Temple and Schur bounds for V₃Cr as a cubane

Sites 1, 2, 3 are V⁴⁺ (s = 1/2); site 4 is Cr³⁺ (s = 3/2). H = Σ J Sᵢ·Sⱼ over 6 bonds (model values, cm⁻¹):
J = 120 on 2–3
J = 100 on 1–2, 1–3
J = 11 on 3–4
J = 10 on 1–4, 2–4
Bound E(S), the lowest energy of total spin S, and find the ground state's spin.

Bounds are rounded outwards (lower ones down, upper ones up), and the squared elements w and the terms of Schur's sum are rounded up. Errors and differences come from the printed numbers.

With S(…) summing spins, H is H₀ = 120 S₂·S₃ + 100 S₁·S(2,3) + 10 S(1,2,3)·S₄ plus V = S₃·S₄. If S(2,3) and S(1,2,3) have spins a and b, H₀ has Kambe's levels ε = 10 a(a+1) + 45 b(b+1) + 5 S(S+1) − 146.25. Also S₃·S₄ ≥ −(1/2)×(3/2 + 1) = −1.25.

By Weyl, a sector's nth level is at least its nth ε − 1.25; ρ is this bound for n = 2. Its first Kambe state has ⟨H⟩ = η ≥ E, where each bond of V adds J × projection factors × the dot product of the groups it joins. V's squared elements w to other states follow from 6j symbols, and only nonzero ones are listed. Temple gives E ≥ η − Σw/(ρ − η) if η < ρ. The Schur complement gives E ≥ L if L < ρ and Σ w/(ε − 1.25 − L) ≤ η − L.

S = 1, 3 multiplets: (a, b) = (0, 1/2) at ε = −102.5, (1, 1/2) at −82.5, (1, 3/2) at 52.5.
  η = −102.5 + 0 = −102.5, and ρ = −83.75.
  To (1, 1/2) at −82.5: w < 0.52084
  To (1, 3/2) at 52.5: w < 0.41667
  Temple: E ≥ −102.5 − 0.93751/18.75 ≥ −102.5501.
  Schur: L = −102.53045 works, as 0.52084/18.78045 + 0.41667/153.78045 ≤ 0.027734 + 0.00271 = 0.030444 ≤ 0.03045.

S = 2, 3 multiplets: (a, b) = (0, 1/2) at ε = −82.5, (1, 1/2) at −62.5, (1, 3/2) at 72.5.
  η = −82.5 + 0 = −82.5, and ρ = −63.75.
  To (1, 1/2) at −62.5: w = 3/16 = 0.1875
  To (1, 3/2) at 72.5: w = 3/4 = 0.75
  Temple: E ≥ −82.5 − 0.9375/18.75 ≥ −82.5500.
  Schur: L = −82.5149 works, as 0.1875/18.7649 + 0.75/153.7649 ≤ 0.01 + 0.00488 = 0.01488 ≤ 0.0149.

Diagonalization certifies −102.529720 ≤ E(1) ≤ −102.529719. Errors from that upper end, relative to η − E ≈ −102.5 + 102.529719 = 0.029719, with Schur and Ritz keeping the lowest Kambe states exactly:
  Weyl: ≥ −103.75 (4106%)
  Temple: ≥ −102.5501 (69%)
  1 state: ≥ −102.53045 (2.5%), ≤ −102.5 (100%)
  2 states: ≥ −102.529726 (0.024%), ≤ −102.5271 (8.8%)
Second-order perturbation theory, −102.5 − 0.52084/20 − 0.41667/155 ≈ −102.52873, is too high by 3.3% of η − E.

For other spins Weyl gives E(0) ≥ 41.25 from (1, 3/2), E(3) ≥ 101.25 from (1, 3/2). So S = 1 is lowest, by between −82.5149 + 102.529719 = 20.014819 and −82.5 + 102.52972 = 20.02972 cm⁻¹.